Local energies for the Bose–Hubbard model on a wheel with six spokes

The bonds ⟨ij⟩ are 1–2, 1–6, 1–7, 2–3, 2–7, 3–4, 3–7, 4–5, 4–7, 5–6, 5–7, 6–7. N bosons have H = −Σ t(bᵢ†bⱼ + bⱼ†bᵢ) + Σ U nᵢ(nᵢ − 1)/2. Enclose the lowest eigenvalue E₀ for
  (a) N = 2; t = 3; U = 1
  (b) N = 2; t = 1; U = −2
  (c) N = 2; t = 2; U = 1

Bounds are rounded outwards (lower ones down, upper ones up). Percentages come from the rounded numbers as printed.

(a) Use the symmetric wavefunction ψ of the N positions, labelled by the sites' occupations. A hop from a site with n bosons then carries a factor n. No off-diagonal element is positive, so by Perron–Frobenius some ground state is nonnegative and has every symmetry. Up to the site permutations (1 2 3 4 5 6) and (1 3)(4 6), the amplitudes (with their weights) are ψ₁ on 2000000 (6), ψ₂ on 1100000 (12), ψ₃ on 1010000 (12), ψ₄ on 1001000 (6), ψ₅ on 1000001 (12), ψ₆ on 0000002 (1). The weight w counts the configurations that share an amplitude, times N!/Π nᵢ!. H is symmetric for the squared norm Σ wψ², and ⟨H⟩ = Σ wψ(Hψ)/Σ wψ². On the amplitudes, H acts as
  (Hψ)₁ = ψ₁ − 12ψ₂ − 6ψ₅
  (Hψ)₂ = −6ψ₁ − 6ψ₃ − 6ψ₅
  (Hψ)₃ = −6ψ₂ − 6ψ₄ − 6ψ₅
  (Hψ)₄ = −12ψ₃ − 6ψ₅
  (Hψ)₅ = −3ψ₁ − 6ψ₂ − 6ψ₃ − 3ψ₄ − 6ψ₅ − 3ψ₆
  (Hψ)₆ = −36ψ₅ + ψ₆
The row sums are −17, −18, −18, −18, −27, −35, so E₀ ≥ −35 (Gershgorin).

For any positive ψ, the lowest level is a weighted average of the entry-by-entry ratios Hψ/ψ, as the overlap of ψ with that nonnegative ground state shows. So the least ratio is a lower bound (Barta), while ⟨H⟩ is an upper bound. ψ = (2, 2, 2, 2, 3, 5) gives Hψ = (−40, −42, −42, −42, −69, −103), with ratios −20, −21, −21, −21, −23, −20.6. The least gives E₀ ≥ −23, and ⟨H⟩ = (−480 − 1008 − 1008 − 504 − 2484 − 515)/(24 + 48 + 48 + 24 + 108 + 25) = −5999/277 ≤ −21.6570.

ψ = (3, 3, 3, 3, 5, 8) gives Hψ = (−63, −66, −66, −66, −108, −172), with ratios −21, −22, −22, −22, −21.6, −21.5. The least gives E₀ ≥ −22, and ⟨H⟩ = (−1134 − 2376 − 2376 − 1188 − 6480 − 1376)/(54 + 108 + 108 + 54 + 300 + 64) = −7465/344 ≤ −21.7005.

ψ = (23, 24, 24, 24, 39, 62) gives Hψ = (−499, −516, −522, −522, −849, −1342), with ratios of about −21.70, −21.5, −21.75, −21.75, −21.77, −21.65. The least gives E₀ ≥ −283/13 ≥ −21.7693, and ⟨H⟩ = (−68862 − 148608 − 150336 − 75168 − 397332 − 83204)/(3174 + 6912 + 6912 + 3456 + 18252 + 3844) ≤ −21.7041.

Hence −21.7693 ≤ E₀ ≤ −21.7041, a gap of 0.30% of the trial energy's depth below the best unsymmetrized configuration (at 0). Numerically (uncertified) E₀ ≈ −21.7045, so the lower bound has over 99% of the slack.

(b) Now
  (Hψ)₁ = −2ψ₁ − 4ψ₂ − 2ψ₅
  (Hψ)₂ = −2ψ₁ − 2ψ₃ − 2ψ₅
  (Hψ)₃ = −2ψ₂ − 2ψ₄ − 2ψ₅
  (Hψ)₄ = −4ψ₃ − 2ψ₅
  (Hψ)₅ = −ψ₁ − 2ψ₂ − 2ψ₃ − ψ₄ − 2ψ₅ − ψ₆
  (Hψ)₆ = −12ψ₅ − 2ψ₆
The row sums are −8, −6, −6, −6, −9, −14, so E₀ ≥ −14.

ψ = (3, 2, 2, 2, 3, 6) gives Hψ = (−20, −16, −14, −14, −25, −48), with ratios of about −6.67, −8, −7, −7, −8.33, −8. The least gives E₀ ≥ −25/3 ≥ −8.3334, and ⟨H⟩ = (−360 − 384 − 336 − 168 − 900 − 288)/(54 + 48 + 48 + 24 + 108 + 36) = −406/53 ≤ −7.6603.

ψ = (4, 3, 3, 3, 5, 10) gives Hψ = (−30, −24, −22, −22, −39, −80), with ratios of about −7.5, −8, −7.33, −7.33, −7.8, −8. The least gives E₀ ≥ −8, and ⟨H⟩ = (−720 − 864 − 792 − 396 − 2340 − 800)/(96 + 108 + 108 + 54 + 300 + 100) = −2956/383 ≤ −7.7180.

ψ = (33, 26, 24, 24, 43, 90) gives Hψ = (−256, −200, −186, −182, −333, −696), with ratios of about −7.76, −7.69, −7.75, −7.58, −7.74, −7.73. The least gives E₀ ≥ −256/33 ≥ −7.7576, and ⟨H⟩ = (−50688 − 62400 − 53568 − 26208 − 171828 − 62640)/(6534 + 8112 + 6912 + 3456 + 22188 + 8100) ≤ −7.7272.

Hence −7.7576 ≤ E₀ ≤ −7.7272, a gap of 0.53% of the trial energy's depth below the best unsymmetrized configuration (at −2). Numerically E₀ ≈ −7.7275, so the lower bound has over 99% of the slack.

(c) Now
  (Hψ)₁ = ψ₁ − 8ψ₂ − 4ψ₅
  (Hψ)₂ = −4ψ₁ − 4ψ₃ − 4ψ₅
  (Hψ)₃ = −4ψ₂ − 4ψ₄ − 4ψ₅
  (Hψ)₄ = −8ψ₃ − 4ψ₅
  (Hψ)₅ = −2ψ₁ − 4ψ₂ − 4ψ₃ − 2ψ₄ − 4ψ₅ − 2ψ₆
  (Hψ)₆ = −24ψ₅ + ψ₆
The row sums are −11, −12, −12, −12, −18, −23, so E₀ ≥ −23.

ψ = (2, 2, 2, 2, 3, 5) gives Hψ = (−26, −28, −28, −28, −46, −67), with ratios of about −13, −14, −14, −14, −15.33, −13.4. The least gives E₀ ≥ −46/3 ≥ −15.3334, and ⟨H⟩ = (−312 − 672 − 672 − 336 − 1656 − 335)/(24 + 48 + 48 + 24 + 108 + 25) = −3983/277 ≤ −14.3790.

ψ = (8, 8, 8, 8, 13, 20) gives Hψ = (−108, −116, −116, −116, −188, −292), with ratios of about −13.5, −14.5, −14.5, −14.5, −14.46, −14.6. The least gives E₀ ≥ −73/5 = −14.6, and ⟨H⟩ = (−5184 − 11136 − 11136 − 5568 − 29328 − 5840)/(384 + 768 + 768 + 384 + 2028 + 400) ≤ −14.4108.

ψ = (32, 34, 34, 34, 55, 86) gives Hψ = (−460, −484, −492, −492, −796, −1234), with ratios of about −14.375, −14.24, −14.47, −14.47, −14.47, −14.35. The least gives E₀ ≥ −796/55 ≥ −14.4728, and ⟨H⟩ = (−88320 − 197472 − 200736 − 100368 − 525360 − 106124)/(6144 + 13872 + 13872 + 6936 + 36300 + 7396) ≤ −14.4152.

Hence −14.4728 ≤ E₀ ≤ −14.4152, a gap of 0.40% of the trial energy's depth below the best unsymmetrized configuration (at 0). Numerically E₀ ≈ −14.4158, so the lower bound has 99% of the slack.